The saturation field of the Hubbard model of poly(2,6-pyridinylene)

An infinite chain of C5H3N units is modelled by one π orbital on each of the sites A, C, D, E, F (carbon); B (imine nitrogen). Each cell's bonds, with the far end's cell offset in brackets, are of four types:
  α: A–B, B–C, with t = 2.4
  β: A–F, C–D, with t = 2.4
  γ: D–E, E–F, with t = 2.4
  δ: C–A(1), with t = 2.2
Coordination numbers are 3 for A and C, and 2 for B, D, E and F.

  H = −Σ_bonds t T_ij + Σ_sites [(U/2) q_i² + ε q_i],

with T_ij = Σ_σ (c†_iσ c_jσ + h.c.) and q_i = n_i − 1. Here U = 4; ε = 0 on A, C, D, E and F; ε = −1.2 on B. Energies are in eV. There is n = 1 electron per site. A field adds −ω times the total Sᶻ. What is the least ω = ω_c at which the state with all spins up is a ground state?

Bounds are rounded outwards (lower ones down, upper ones up), and Lanczos's values of Δ up. Percentages come from the printed bounds.

A lower bound on ω_c. The polarized state cannot hop, and is an eigenstate of H with energy 0 per site. If one flipped spin changes H by Δ, a dilute gas of them wins for ω < −Δ. Apply 3 S⁻_A − 2 S⁻_B + 3 S⁻_C − S⁻_D + S⁻_E − S⁻_F, summed over the cells R with phase exp(ikR) at k = π. Lanczos's recursion from this state has the diagonal elements 0, 4, ≈3.9576, ≈4.0773, ≈3.8447 and squared couplings 55.4112, ≈35.531, ≈42.579, ≈25.320. Numbers marked ≈ are rounded from exact fractions, which the later steps use. Two vectors give Δ = 2 − √(4 + 55.4112) ≤ −5.7078, and further ones −7.0656, −7.6677 and −7.8432.
A larger basis has every configuration, up to translation, that H reaches in a few steps from a flip within one site. With 156 of them, the lowest Δ is about −7.091 at k = 0, −7.345 at π/6, −7.573 at π/3, −7.756 at π/2, −7.890 at 2π/3, −7.971 at 5π/6 and −7.998 at π. At k = π the proved bounds are:
steps | configurations | ω_c is at least
1 | 20 | 5.7585
2 | 40 | 7.0899
3 | 62 | 7.7100
4 | 84 | 7.8685
6 | 132 | 7.9802
9 | 204 | 8.0092
12 | 276 | 8.0126
The flip can also fall apart. A hole at k = π changes H by at most −3.5576, and a distant down electron at k = 0 by at most −4.0060, so ω_c ≥ 7.5636, which is no better.

An upper bound. Spread the terms of one cell of H − ωSᶻ − μ Σ q_i over equivalent places in a cluster operator h, or in several (I, II, …). The whole is then a positive sum of symmetric copies of these, so if all spins up is lowest in each, it is an exact ground state. The table has the least ω for which this was proved, with each type of term's total shared equally and with the shares optimized. In equal sharing, each of several clusters counts once for every symmetric copy that it has per cell. The equivalent sites are A ~ C and D ~ F. Sites are named by position, so B1 is site B of cell 1.
row | sites | bonds | equal weights | optimized | excess over 8.0126 | seconds
(a) | A0 F0; D0 E0; A0 B0; C0 A1 | 1β; 1γ; 1α; 1δ | 11.351 | 9.458 | 18% | 0.3
(b) | A0 B0 F0; D0 E0 F0; C0 D0 A1 | 1α 1β; 2γ; 1β 1δ | 11.633 | 9.156 | 14% | 0.8
(c) | A0 E0 F0; B0 C0 A1 | 1β 1γ; 1α 1δ | 11.361 | 8.980 | 12% | 0.4
(d) | A0 B0 E0 F0; B0 C0 D0 A1 | 1α 1β 1γ; 1α 1β 1δ | 9.811 | 8.787 | 9.7% | 0.9
(e) | B0 C0 D0 A1; A0 D0 E0 F0 | 1α 1β 1δ; 1β 2γ | 12.960 | 8.769 | 9.4% | 0.8
(f) | B0 C0 D0 E0 A1 | 1α 1β 1γ 1δ | 10.742 | 8.693 | 8.5% | 0.4
(g) | B0 C0 D0 E0 F0 A1 | 1α 1β 2γ 1δ | 12.249 | 8.627 | 7.7% | 1
(h) | A0 B0 C0 D0 E0 F0 A1 | 2α 2β 2γ 1δ | 9.258 | 8.440 | 5.3% | 4

Row (a), with sites numbered from 1 as listed, has bonds β 12 in I, γ 12 in II, α 12 in III and δ 12 in IV. At ω = 9.46 and μ = −0.051, take
  h on I = −4.8 T_12 − 0.655 q_1² + 4.939 q_2² − 0.029 q_1 + 0.127 q_2 − 5.905 Sᶻ_1 − 10.191 Sᶻ_2.
  h on II = −4.8 T_12 − 0.939 q_1² + 2 q_2² − 0.025 q_1 + 0.051 q_2 − 8.729 Sᶻ_1 − 9.46 Sᶻ_2.
  h on III = −4.8 T_12 + 1.653 q_1² + 2 q_2² − 1.149 q_2 − 0.882 q_1 − 6.717 Sᶻ_1 − 9.46 Sᶻ_2.
  h on IV = −2.2 T_12 + 3.002(q_1² + q_2²)/2 + 1.013(q_1 + q_2)/2 − 6.298(Sᶻ_1 + Sᶻ_2)/2.
All spins up has −8.048, −9.0945, −8.0885 and −3.149. With Sᶻ lower by ½, 1, 3/2, … the lowest levels exceed that by about 0.0008, 0.002, 9.09, 16.10 on I; 0.0006, 0.002, 9.20, 18.19 on II; 0.0007, 0.002, 8.10, 16.18 on III; 0.37, 0.001, 3.52, 6.30 on IV. So ω_c ≤ 9.46. The table's 9.458 has a separate certificate, not shown, with less rounded coefficients.

Row (c) has bonds β 13, γ 23 in I and α 12, δ 23 in II. At ω = 8.98 and μ = 0.056, take
  h on I = −4.8 T_13 − 4.8 T_23 − 0.671 q_1² + 4 q_3² + 2 q_2² + 0.037 q_1 − 0.112 q_3 − 0.056 q_2 − 6.231 Sᶻ_1 − 17.96 Sᶻ_3 − 8.98 Sᶻ_2.
  h on II = −4.8 T_12 − 2.2 T_23 + 4.765 q_2² − 0.094 q_3² + 2 q_1² − 1.256 q_1 + 0.245 q_2 − 0.394 q_3 − 8.706 Sᶻ_2 − 3.023 Sᶻ_3 − 8.98 Sᶻ_1.
All spins up has −16.5855 and −10.3545. The levels exceed that by about 0.0004, 0.0007, 4.34, 7.73, 22.17, 33.17 on I; 0.04, 0.0003, 1.83, 4.44, 13.59, 20.71 on II. So ω_c ≤ 8.98.

Row (f) has bonds α 12, β 23, γ 34, δ 25. At ω = 8.7 and μ = 0.166, take
  h = −4.8 T_12 − 4.8 T_23 − 4.8 T_34 − 2.2 T_25 + 3.954 q_2² + 0.046 q_5² + 2 q_1² + 4 q_3² + 2 q_4² − 1.366 q_1 + 0.095 q_2 − 0.427 q_5 − 0.332 q_3 − 0.166 q_4 − 14.072 Sᶻ_2 − 3.328 Sᶻ_5 − 8.7 Sᶻ_1 − 17.4 Sᶻ_3 − 8.7 Sᶻ_4.
All spins up has −26.1. The levels exceed that by about 0.004, 0.008, 1.75, 3.99, 6.55, 9.40, 18.09, 25.90, 40.43, 52.20. So ω_c ≤ 8.7. The table's 8.693 has a separate certificate.

Row (g) has bonds α 12, β 23, γ 34 45, δ 26. At ω = 8.63 and μ = −0.227, take
  h = −4.8 T_12 − 4.8 T_23 − 3.838 T_34 − 0.962 T_45 − 2.2 T_26 + 3.597 q_2² + 0.403 q_6² + 2 q_1² + 4.354 q_3² − 0.354 q_5² + 2 q_4² − 0.973 q_1 + 0.441 q_2 + 0.013 q_6 + 0.47 q_3 − 0.016 q_5 + 0.227 q_4 − 14.034 Sᶻ_2 − 3.226 Sᶻ_6 − 8.63 Sᶻ_1 − 16.113 Sᶻ_3 − 1.147 Sᶻ_5 − 8.63 Sᶻ_4.
All spins up has −25.89. The levels exceed that by about 0.002, 0.004, 0.10, 0.80, 3.15, 5.06, 8.92, 11.41, 20.04, 26.78, 40.66, 51.78. So ω_c ≤ 8.63. The table's 8.627 has a separate certificate.

Row (h) is best, and equal weights reach only 9.258. Result: 8.0126 ≤ ω_c ≤ 8.44 eV. So no larger complex can lie more than 0.4274 per flip below the best of the trial states. The upper bound comes from row (h), by a separate certificate that is not shown.